8 repelling beads joined by 12 springs

Classical beads a to h move in three dimensions. Each of the springs ab, af, ah, bc, be, cd, cf, ch, de, dg, ef, fg has the energy r²/2, and each of the 28 pairs of beads adds 1/r², r being their distance. Springs can cross. Enclose the lowest energy E₀.

Bounds are rounded outwards (lower ones down, upper ones up), the best c down, and energies in other dimensions up. Gaps come from the printed bounds.

For any w > 0, 1/r² ≥ m(w) − wr²/2 with m = √(2w), and equality at w = 2/r⁴. Giving each pair a weight w leaves Σ m(w) plus a quadratic form in the positions, with the matrix Ω = L − L(w), where L is the springs' graph Laplacian and L(w) that of the weights. So Ω ⪰ 0 proves E₀ ≥ Σ m(w).

Equal weights. The degrees are 3, 3, 4, 3, 3, 4, 2, 2, and det(λ − L) = λ(λ − 2)(λ − 4)²(λ⁴ − 14λ³ + 66λ² − 124λ + 76). Its lowest nonzero root, 1.206396, must cover the eigenvalue 8w of L(w), so w = 0.1507 (rounded down) and E₀ ≥ 15.37.

Paths. There are 12, 12, 4 pairs at graph distances D = 1, 2, 3. Try w = c/D⁴. By Cauchy–Schwarz a pair's r² is at most D times the sum of r² along a shortest path, so it loads each spring there by c/D³, shared equally among such paths. The loads, divided by c, are
af cd: 1 + (8/3)/8 + (37/30)/27 = 1.379
ch fg: 1 + (7/3)/8 + (43/30)/27 = 1.3448
cf: 1 + (7/3)/8 + (9/10)/27 = 1.325
bc ef: 1 + 2/8 + (23/30)/27 = 1.2784
be: 1 + (5/3)/8 + (29/30)/27 = 1.2441
ab de: 1 + (5/3)/8 + (11/15)/27 = 1.2355
ah dg: 1 + (4/3)/8 + (9/10)/27 = 1.2
Loads up to 1 keep Ω ⪰ 0, so c ≈ 0.7252. The unrounded c gives m ≈ 1.20429, 0.30107, 0.13381 and E₀ ≥ 18.59. Testing Ω directly allows c = 0.8129, for 19.69.

Free weights. E is convex in the Gram matrix of the beads, so its minimum in 7 dimensions is easy to find, and its unrounded distances give the best w, here rounded down.
pairs | D | r | w | m
ab de | 1 | 1.313 | 0.673 | 1.1602
af cd | 1 | 1.381 | 0.55 | 1.0488
ah dg | 1 | 1.292 | 0.717 | 1.1975
bc ef | 1 | 1.339 | 0.622 | 1.1153
be | 1 | 1.301 | 0.697 | 1.1807
cf | 1 | 1.333 | 0.633 | 1.1252
ch fg | 1 | 1.349 | 0.603 | 1.0982
ac df | 2 | 1.569 | 0.33 | 0.8124
ae bd | 2 | 2.076 | 0.107 | 0.4626
ag dh | 2 | 2.699 | 0.0376 | 0.2742
bf ce | 2 | 1.638 | 0.277 | 0.7443
bh eg | 2 | 1.891 | 0.156 | 0.5586
cg fh | 2 | 2.021 | 0.119 | 0.4879
ad | 3 | 2.601 | 0.0437 | 0.2956
bg eh | 3 | 2.732 | 0.0359 | 0.2680
gh | 3 | 2.992 | 0.0249 | 0.2232
Ω has the diagonal 0.542, 0.432, 0.866, 0.542, 0.432, 0.866, 0.307, 0.307, and exact elimination finds only the positive pivots 0.542, 0.235, 0.529, 0.196, 0.004, 0.01, 0.002. So E₀ ≥ 21.280. Weights of 14 digits (<0.01 s) give 21.295117, and with the best of 150 descents in 3D,
21.295117 ≤ E₀ ≤ 21.295118.

Relative to the upper bound, the gap is 28% with equal weights, 13% with paths, 7.5% with the best c and under 0.0001% with free weights. The relaxed optimum spans 3 dimensions (numerically), with Σx² = 7.69, 3.00, 1.90 along its principal axes. The best energies found in 1D (31.0497) and in 2D (22.9141) obey the same bound.